Building a superpotential for a Navarro–Frenk–White halo, one function at a time

In the continuum in three dimensions, H = −½∇² + V(r) (ħ = 1, unit mass), with V(r) = −2 ln(1 + r)/r. Bound the lowest level E with ℓ = 0 and with ℓ = 1 by factorizing H. Errors are relative to the binding energy.

Bounds are rounded outwards (lower ones down, upper ones up). Errors come from the printed numbers, unless stated otherwise.

For ℓ = 0 and any φ(r), let A = d/dr − 1/r + φ. On reduced radial functions H = ½A†A + L, where L = V + ½(φ′ + 2φ/r − φ²), so E ≥ inf L (Barta), as A†A ≥ 0. If the solution of Au = 0 has a finite norm and energy, it gives the upper bound ⟨L⟩. Maximizing inf L is a convex problem. Of 27 candidate terms, each step adds the one that does best and can be rounded and proved in interval arithmetic, with near ties going to the shorter formula. A few of the others, picked by rank, are compared with it, using unrounded and uncertified optima. The tables give each step's bounds, L at a few radii, and the time to round and prove the lower bound. Errors are measured from the middle of the node count's interval.

1. Alone, r/√(1 + r²) leaves an error of 4.7%. Using r e^(−0.5r) instead would make it 1.6 times as large, and using r/(4 + r²) instead would make it 2.0 times as large. With φ = 0.7r/√(1 + r²), L = −2 ln(1 + r)/r + 1.05/√(1 + r²) − 0.245r²/(1 + r²) − 0.35r²/(1 + r²)^(3/2) ≥ −0.952, tightest at r ≈ 0 and 1.9. Here u = r exp(−0.7√(1 + r²)).
2. Adding r e^(−0.25r²) removes 61% of the error. That gain would be 58% as large with r/(4 + r²), under 1% with 1/√r and under 1% with a constant. With φ = 0.855r/√(1 + r²) − 0.138r e^(−0.25r²), L = −2 ln(1 + r)/r + 1.2825/√(1 + r²) − 0.3655125r²/(1 + r²) − 0.4275r²/(1 + r²)^(3/2) − 0.207e^(−0.25r²) + 0.0345r²e^(−0.25r²) + 0.11799r²e^(−0.25r²)/√(1 + r²) − 0.009522r²e^(−0.5r²) ≥ −0.926, tightest at r ≈ 0, 1.7 and 3.4. Here u = r exp(−0.855√(1 + r²) − 0.276e^(−0.25r²)).
3. Adding a constant removes 6.1% of the error. That gain would be 117% as large with r e^(−0.5r) (a longer formula, which leaves nearly the same error), about as large with e^(−r) and 56% with r/√(0.25 + r²). With φ = 0.86r/√(1 + r²) − 0.16r e^(−0.25r²) + 0.001, φ′ = 0.86/(1 + r²)^(3/2) + 0.08(r² − 2)e^(−0.25r²) and L ≥ −0.925, tightest at r ≈ 1.5 and 3.6.
4. Adding 1/(2 + r) removes 97% of the error. That gain would be 92% as large with e^(−0.5r). With φ = 0.08r/√(1 + r²) − 0.006r e^(−0.25r²) + 1.1133 − 2.1794/(2 + r), φ′ = 0.08/(1 + r²)^(3/2) + 0.003(r² − 2)e^(−0.25r²) + 2.1794/(2 + r)² and L ≥ −0.9101, tightest at r ≈ 1.6 and 2.9.
5. Adding r e^(−2r) removes 85% of the error. That gain would be 94% as large with r/(1 + r²). With φ = 0.028r/√(1 + r²) + 0.0059r e^(−0.25r²) + 1.2059 − 2.4094/(2 + r) + 0.0803r e^(−2r), φ′ = 0.028/(1 + r²)^(3/2) + 0.00295(2 − r²)e^(−0.25r²) + 2.4094/(2 + r)² + 0.0803(1 − 2r)e^(−2r) and L ≥ −0.909685, tightest at r ≈ 1.0, 2.7 and 4.4.

A validated node count gives −0.909609761 < E < −0.909609760.
step | lower | error | upper | error | L(0.3) | L(1.1) | L(2) | L(3.3) | L(6) | time
1 | −0.952 | 4.7% | −0.9056 | 0.44% | −0.791 | −0.906 | −0.950 | −0.897 | −0.770 | 30 ms
2 | −0.926 | 1.8% | −0.90890 | 0.078% | −0.775 | −0.901 | −0.923 | −0.925 | −0.862 | 70 ms
3 | −0.925 | 1.7% | −0.90920 | 0.045% | −0.796 | −0.909 | −0.917 | −0.922 | −0.866 | 80 ms
4 | −0.9101 | 0.054% | −0.9096063 | 0.00038% | −0.90502 | −0.90985 | −0.91002 | −0.90994 | −0.90113 | 0.1 s
5 | −0.909685 | 0.0083% | −0.909609736 | 2.7×10⁻⁶% | −0.909493 | −0.909675 | −0.909589 | −0.909657 | −0.909008 | 0.5 s

Refitting without one term multiplies the final unrounded error by 4.7 (r/√(1 + r²)), 2.8 (r e^(−0.25r²)), 78 (a constant), 66 (1/(2 + r)) and 6.3 (r e^(−2r)). At step 4 the dual optimum (uncertified), the lowest-energy distribution that these terms can't rule out, puts probabilities 0.10, 0.37 and 0.53 at r ≈ 0.553, 1.41 and 2.95. Its ⟨r⟩ ≈ 2.14 and ⟨V⟩ ≈ −1.11 compare with the true 2.17 and −1.11.

For ℓ = 1, L = V + ½(φ′ + 4φ/r − φ²).

1. Alone, r/√(1 + r²) leaves an error of 4.6%. Using a constant instead would make it 1.3 times as large, and using 1/(10 + r) instead would make it 2.2 times as large. With φ = 0.7r/√(1 + r²), L = −2 ln(1 + r)/r + 1.75/√(1 + r²) − 0.245r²/(1 + r²) − 0.35r²/(1 + r²)^(3/2) ≥ −0.695, tightest at r ≈ 3.4. Here u = r² exp(−0.7√(1 + r²)).
2. Adding r/(4 + r²) removes 87% of the error. That gain would be 83% as large with r e^(−0.5r). With φ = 0.98r/√(1 + r²) − 1.38r/(4 + r²), L = −2 ln(1 + r)/r + 2.45/√(1 + r²) − 0.4802r²/(1 + r²) − 3.45/(4 + r²) − 0.49r²/(1 + r²)^(3/2) + 1.3524r²/((4 + r²)√(1 + r²)) + 0.4278r²/(4 + r²)² ≥ −0.6681, tightest at r ≈ 2.6 and 5.5. Here u = r² (4 + r²)^(0.69) exp(−0.98√(1 + r²)).
3. Adding r/√(4 + r²) removes 48% of the error. That gain would be 87% as large with r/(1 + r²). With φ = 0.7r/√(1 + r²) − 1.15r/(4 + r²) + 0.2435r/√(4 + r²), φ′ = 0.7/(1 + r²)^(3/2) + 1.15(2 + r)(r − 2)/(4 + r²)² + 0.974/(4 + r²)^(3/2) and L ≥ −0.6662, tightest at r ≈ 2.3 and 4.5.

A validated node count gives −0.6641541 < E < −0.6641540.
step | lower | error | upper | error | L(1) | L(2.3) | L(3.6) | L(5.3) | L(8) | time
1 | −0.695 | 4.6% | −0.6607 | 0.52% | −0.395 | −0.664 | −0.694 | −0.669 | −0.616 | 20 ms
2 | −0.6681 | 0.59% | −0.66390 | 0.038% | −0.5489 | −0.6676 | −0.6672 | −0.6681 | −0.6650 | 60 ms
3 | −0.6662 | 0.31% | −0.664108 | 0.0069% | −0.6101 | −0.6661 | −0.6657 | −0.6657 | −0.6579 | 90 ms

At step 2 the dual optimum (uncertified), the lowest-energy distribution that these terms can't rule out, puts probabilities 0.616 and 0.384 at r ≈ 2.50 and 5.63. Its ⟨r⟩ ≈ 3.70 and ⟨V⟩ ≈ −0.875 compare with the true 3.76 and −0.867.

These factorizations alone put the excitation energy between 0.2434 and 0.2456.